The one-electron bond of charges 1.1 and 1.1, over all distances

In atomic units and in the continuum, h = −∇²/2 − 1.1/r₁ − 1.1/r₂ has the ground-state energy ε when its centres are fixed R apart. Bound E, the least value of ε + 1.21/R.

Final and intermediate bounds are rounded outwards (lower ones down, upper ones up), with their coefficients and those of P rounded in the safe direction. The gap comes from the printed bounds.

1. Local energies at a few distances. Put ξ = (r₁ + r₂)/R, η = (r₂ − r₁)/R, x = η² and ψ = (ξ + c)^σ·e^(−pξ)P(x), with σ = 2.2R/(2p) − 1. Then hψ/ψ + 2p²/R² = (GP/P − f)/(2r₁r₂), where y = 1/(ξ + c),
f = σ[2pc + σ + 1 − 2(p(c² − 1) + cσ)y + (σ − 1)(c² − 1)y²] and GP = (1 − x)(p²P − 2P′ − 4xP″) + 4xP′.
By Barta's inequality, P > 0 and GP ≥ P·max f prove that h is at least −2p²/R². P comes from the power series, and a polynomial is nonnegative on [0, 1] if its coefficients' running sums are.
R = 0.96, p = 0.896: σ = 2.112/1.792 − 1 ≈ 0.17857, and c = 0.92 gives f ≤ 0.5049 − 0.0095y + 0.0226y² ≤ 0.5061 for 0 < y ≤ 1/1.92. P = 1 + 0.148x has GP − 0.5061P = 0.000716 + 0.129097968x − 0.118816768x² ≥ 0. So R²ε ≥ −1.605632.
R = 1.4, p = 1.22: σ = 3.08/2.44 − 1 ≈ 0.26230, and c = 0.9 gives f ≤ 0.908 − 0.002y + 0.037y² ≤ 0.918 for 0 < y ≤ 1/1.9. P = 1 + 0.28x + 0.03x² has GP − 0.918P = 0.0104 − 0.008688x + 0.20036x² − 0.044652x³ ≥ 0. So R²ε ≥ −2.9768.
R = 2.1, p = 1.67: σ = 4.62/3.34 − 1 ≈ 0.38323, and c = 0.9 gives f ≤ 1.683 − 0.021y + 0.045y² ≤ 1.685 for 0 < y ≤ 1/1.9. P = 1 + 0.55x + 0.09x² has GP − 1.685P = 0.0039 + 0.038245x + 0.365456x² − 0.251001x³ ≥ 0. So R²ε ≥ −5.5778.
R = 3.3, p = 2.35: σ = 7.26/4.7 − 1 ≈ 0.54468, and c = 0.896 gives f ≤ 3.136 − 0.026y + 0.049y² ≤ 3.136 for 0 < y ≤ 1/1.896. P = 1 + 1.19x + 0.37x² + 0.05x³ has GP − 3.136P = 0.0065 + 0.017435x + 0.21123x² + 0.176x³ − 0.276125x⁴ ≥ 0. So R²ε ≥ −11.045.
R = 5.1, p = 3.34: σ = 11.22/6.68 − 1 ≈ 0.67964, and c = 0.9 gives f ≤ 5.228 + 0.032y + 0.042y² ≤ 5.257 for 0 < y ≤ 1/1.9. P = 1 + 2.94x + 1.98x² + 0.61x³ has GP − 5.257P = 0.0186 + 0.066284x + 0.181764x² + 7.130058x³ − 6.804916x⁴ ≥ 0. So R²ε ≥ −22.3112.
R = 8.2, p = 5: σ = 18.04/10 − 1 = 0.804, and c = 0.92 gives f ≤ 8.848 + 0.046y + 0.025y² ≤ 8.879 for 0 < y ≤ 1/1.92. P = 1 + 8.06x + 12.77x² + 8.66x³ + 3.287x⁴ + 0.813x⁵ has GP − 8.879P = 0.001 + 0.05526x − 0.03483x² + 0.00586x³ − 0.016273x⁴ + 20.361373x⁵ − 20.325x⁶ ≥ 0. So R²ε ≥ −50.

2. Between them. R²ε is concave, since in units of R the operator R²h is linear in R. So it lies above its chords, and for U = ε + 1.21/R:
R ≤ 0.70: the united atom gives R²ε ≥ −2.42R², and U ≥ −0.692.
0.70 to 0.96: R²ε ≥ −0.056 − 1.615R, so U ≥ −0.056/R² − 0.405/R ≥ −0.693, with the minimum at R = 0.70.
0.96 to 1.4: R²ε ≥ 1.386 − 3.117R, so U ≥ 1.386/R² − 1.907/R ≥ −0.655, with the minimum at R = 1.4.
1.4 to 2.1: R²ε ≥ 2.225 − 3.716R, so U ≥ 2.225/R² − 2.506/R ≥ −0.706, with the minimum at R ≈ 1.78.
2.1 to 3.3: R²ε ≥ 3.989 − 4.556R, so U ≥ 3.989/R² − 3.346/R ≥ −0.702, with the minimum at R ≈ 2.38.
3.3 to 5.1: R²ε ≥ 9.609 − 6.259R, so U ≥ 9.609/R² − 5.049/R ≥ −0.664, with the minimum at R ≈ 3.81.
5.1 to 8.2: R²ε ≥ 23.242 − 8.932R, so U ≥ 23.242/R² − 7.722/R ≥ −0.642, with the minimum at R ≈ 6.02.
R ≥ 8.2: ε rises with R (Lieb and Simon), so U ≥ −50/8.2² ≥ −0.744.
The least of these gives E ≥ −0.744.

3. A trial state at R = 2.1. Take e^(−1.5ξ)Y with Y = 1 + 0.6η². The volume element is (ξ² − η²)dξ dη. So for charges Z₁ and Z₂ and a decay rate w in ξ, ⟨h⟩ = 2⟨w²(ξ² − 1) + (1 − η²)Y′²/Y² − R(Z₁ + Z₂)ξ − R(Z₁ − Z₂)η⟩/(R²⟨ξ² − η²⟩), with separate averages over ξ and η. The weight e^(−3ξ) on ξ > 1 gives ⟨ξ⟩ = 4/3 and ⟨ξ²⟩ = 17/9. Also
Y² = 1 + 1.2η² + 0.36η⁴ and (1 − η²)Y′² = 1.44η² − 1.44η⁴.
The weight Y² has mean 1.472 on |η| < 1, and gives ⟨η²⟩ = 205/483 and ⟨(1 − η²)Y′²/Y²⟩ = 3/23. So
⟨h⟩ ≈ 2(1.5²·0.8889 + 0.13043 − 4.62·1.3333)/(2.1²(1.8889 − 0.42443)), and ⟨h⟩ ≤ −1.247. Hence E ≤ −1.247 + 1.21/2.1 ≤ −0.670.

Result: −0.744 ≤ E ≤ −0.670. The gap is 114% of the trial state's bond energy, 0.065. Numerical separation gives −0.672 (uncertified), 0.072 above the lower bound and 0.002 below the upper. Against the separated limit −0.605, the bond is worth between 0.065 and 0.139. The weakest stretch starts at R = 8.2.